Sums of squares for the gap of a 5-state chain with a matrix-product ground state

On an infinite chain with the states |0⟩, |1⟩, |2⟩, |3⟩, |4⟩, Ω has amplitudes ⋯A(s₁)A(s₂)⋯, where
A(0) = [[0,0,1], [0,0,0], [−2,0,0]]
A(1) = [[0,0,0], [1,0,0], [1,0,0]]
A(2) = [[2,0,0], [0,0,−1], [0,0,0]]
A(3) = [[0,2,1], [−1,0,0], [1,0,0]]
A(4) = [[0,0,0], [0,0,1], [0,2,0]]
In H = Σhᵢ, each h = P₁ + 2P₂ + P₃ + P₄ acts on 2 adjacent sites. The P's project on the spans of these vectors:
P₁: |11⟩
P₂: |14⟩
P₃: |01⟩ − |22⟩ + |31⟩; |03⟩ + |13⟩ + |33⟩; |24⟩ + |42⟩ + |44⟩; |00⟩ − |01⟩ + |31⟩ − |42⟩; |00⟩ + |10⟩ + |22⟩ + |30⟩; |00⟩ + |01⟩ + |22⟩ − |31⟩ − |42⟩; |00⟩ + |01⟩ + |10⟩ − |13⟩ − |24⟩ − |30⟩ + |33⟩ + |44⟩
P₄: |02⟩ + |41⟩ − |43⟩; |12⟩ + |21⟩ − |41⟩; |40⟩ + |41⟩ + |43⟩; |04⟩ + |20⟩ − |34⟩ + |40⟩; |04⟩ + |21⟩ − |23⟩ + |34⟩; |12⟩ − |20⟩ − |32⟩ + |40⟩; |20⟩ − |21⟩ + |32⟩ − |41⟩
Bound the bulk gap Δ.

All bounds are rounded outwards (lower ones down, upper ones up). The percentage width comes from the printed bounds.

The entries of A(s₁)A(s₂) give the 2-site states that occur in Ω:
(1,1): −2|00⟩ + |01⟩ + |03⟩ + 4|22⟩ − 2|30⟩ + 3|31⟩ − |33⟩
(1,2): 2|04⟩ + 4|23⟩ + 2|34⟩
(1,3): 2|20⟩ + 2|23⟩ − 2|32⟩ + 2|34⟩
(2,1): 2|12⟩ + 2|20⟩ − |21⟩ − |23⟩ − 2|32⟩ − 2|40⟩ + |41⟩ + |43⟩
(2,2): 2|13⟩ − 2|24⟩ − 2|33⟩ + 2|44⟩
(2,3): |10⟩ + |13⟩ − |30⟩ − |33⟩
(3,1): −4|02⟩ + 2|12⟩ + 2|32⟩ + 2|41⟩ − 2|43⟩
(3,2): −4|03⟩ + 2|13⟩ + 2|33⟩
(3,3): −2|00⟩ − 2|03⟩ + |10⟩ + |13⟩ + |30⟩ + |33⟩ − 2|42⟩ + 2|44⟩
They span 9 of 25 dimensions. Products of length 2 span all 3×3 matrices and 3 sites have exactly 9 zero-energy states. So on any longer stretch those differ only by their end indices, and Ω is the infinite chain's only one.

The transfer map E(X) = ΣA(s)XA(s)ᵀ is [[4,4,2,2,2], [2,0,0,0,2], [0,0,0,2,0], [0,0,2,0,0], [6,4,0,0,0]] on X₁₁,X₂₂,X₂₃,X₃₂,X₃₃ and [[0,−2,−2,−1], [0,0,2,−1], [−2,−1,0,−2], [2,−1,0,0]] on X₁₂,X₁₃,X₂₁,X₃₁. From (x + 2)³x(x − 2)(x − 3)(x − 8)(x² + 3x + 8) = 0 its top eigenvalue is λ = 8, with left eigenvector L = [[21,0,0], [0,15,7], [0,7,9]] and right R = diag(2, 1, 2). The next in modulus is 3, so the correlation length is 1.02.

One site has density matrix [[57,−32,0,17,0], [−32,38,0,−6,0], [0,0,99,0,−15], [17,−6,0,73,0], [0,0,−15,0,33]]/300. A single mode Σₓe^(ikx)(Oₓ − ⟨O⟩)Ω is orthogonal to Ω, so Δ is at most its energy f/S, where f and S are the Fourier sums over all x of ⟨O₀†HOₓ⟩ and of the connected Cₓ = ⟨O₀†Oₓ⟩. Cₓ and S come from unrounded values. The 9 best distinct bounds from the |s⟩⟨t|, with k the best multiple of π/2 or π/3 for each O:
O | ⟨O⟩ | C₀, C₁, C₂ | f | k | S | Δ ≤
|0⟩⟨1| | −8/75 | 0.115, −64/5625, 11/5625 | 0.1322 + 0.002544 cos k | π | 317/2250 | 0.921
|0⟩⟨2| | 0 | 33/100, −7/300, 7/960 | 0.3156 + 0.006601 cos k | π | 743/1980 | 0.824
|0⟩⟨3| | 17/300 | 0.240, −0.0224, 0.0113 | 0.2852 − 0.002889 cos k | π | 0.3129 | 0.921
|2⟩⟨0| | 0 | 19/100, −7/300, 7/960 | 0.20228 + 0.011713 cos k | π | 0.23525 | 0.811
|2⟩⟨1| | 0 | 19/150, −11/600, 0 | 0.13775 − 0.022360 cos k | 2π/3 | 0.14946 | 0.997
|2⟩⟨3| | 0 | 73/300, −17/600, −1/192 | 0.2628 − 0.006328 cos k | 2π/3 | 0.2985 | 0.892
|3⟩⟨0| | 17/300 | 0.187, −0.0224, 0.0113 | 0.1951 − 0.03492 cos k | π | 0.2596 | 0.887
|3⟩⟨2| | 0 | 33/100, −17/600, −1/192 | 0.2554 − 0.0002928 cos k | 2π/3 | 0.3852 | 0.664
|3⟩⟨3| | 73/300 | 0.184, −0.0380, −0.00161 | 0.1791 − 0.04947 cos k | 2π/3 | 0.2280 | 0.895
Optimizing a plane wave of one tensor B that replaces the A's on 1, 2, 3 sites (36, 180, 900 parameters, 7 s) gives Δ ≤ 0.146, 0.127, 0.125 at k = 0.

Lower bounds. Let εₘ be the least nonzero level of m consecutive terms with open ends. Terms more than 1 apart commute, so their products are ≥ 0, and ‖h‖ ≤ 2. Squaring the block and adding its translates, as Knabe did, then gives Δ ≥ (mεₘ − 2)/(m − 1), which no length below makes positive. More flexibly, a semidefinite program makes Σᵢⱼhᵢhⱼ/(m − |i − j|) − γΣhᵢ/m + Y⊗1 − 1⊗Y ≥ 0 on the block, where Y acts on the excited states of m − 1 terms, within each class of strings that they connect. Over all translates Y cancels and only distant products are missing, so H² ≥ γH and Δ ≥ γ.
m | largest matrix | εₘ ≥ | unknowns in Y | γ | seconds
2 | 62 | 0.0772 | 58 | fails (≈ −0.52) | 0.09
3 | 312 | 0.0940 | 3309 | 0.0648 | 13

What mattered at m = 3. Each version of that inequality is limited by a worst block state (uncertified), whose products at distance 0, 1, … add up to about the best γ, in units of its energy. With Y = 0 it has 21, 53, 26% of its energy on successive terms, whereas Y forces equal shares.
version | % of its energy in the leading parts of h | products by distance | γ
Y = 0 | P₄: 55, P₃: 39, P₂: 4, P₁: 2 | 1.040, −1.426, 0.055 | none
no products beyond distance 1 | P₄: 49, P₃: 46, P₂: 4, P₁: 1 | 1.042, −1.194 | none
full | P₄: 52, P₃: 43, P₂: 4, P₁: 1 | 1.0439, −1.0571, 0.0781 | 0.0648
The best trial state puts <1, 6, 39, 55% of its energy in P₁, P₂, P₃, P₄.

So 0.0648 ≤ Δ ≤ 0.125, a width of 48% of the upper bound. A ring of 6 sites has gap 0.119 (uncertified).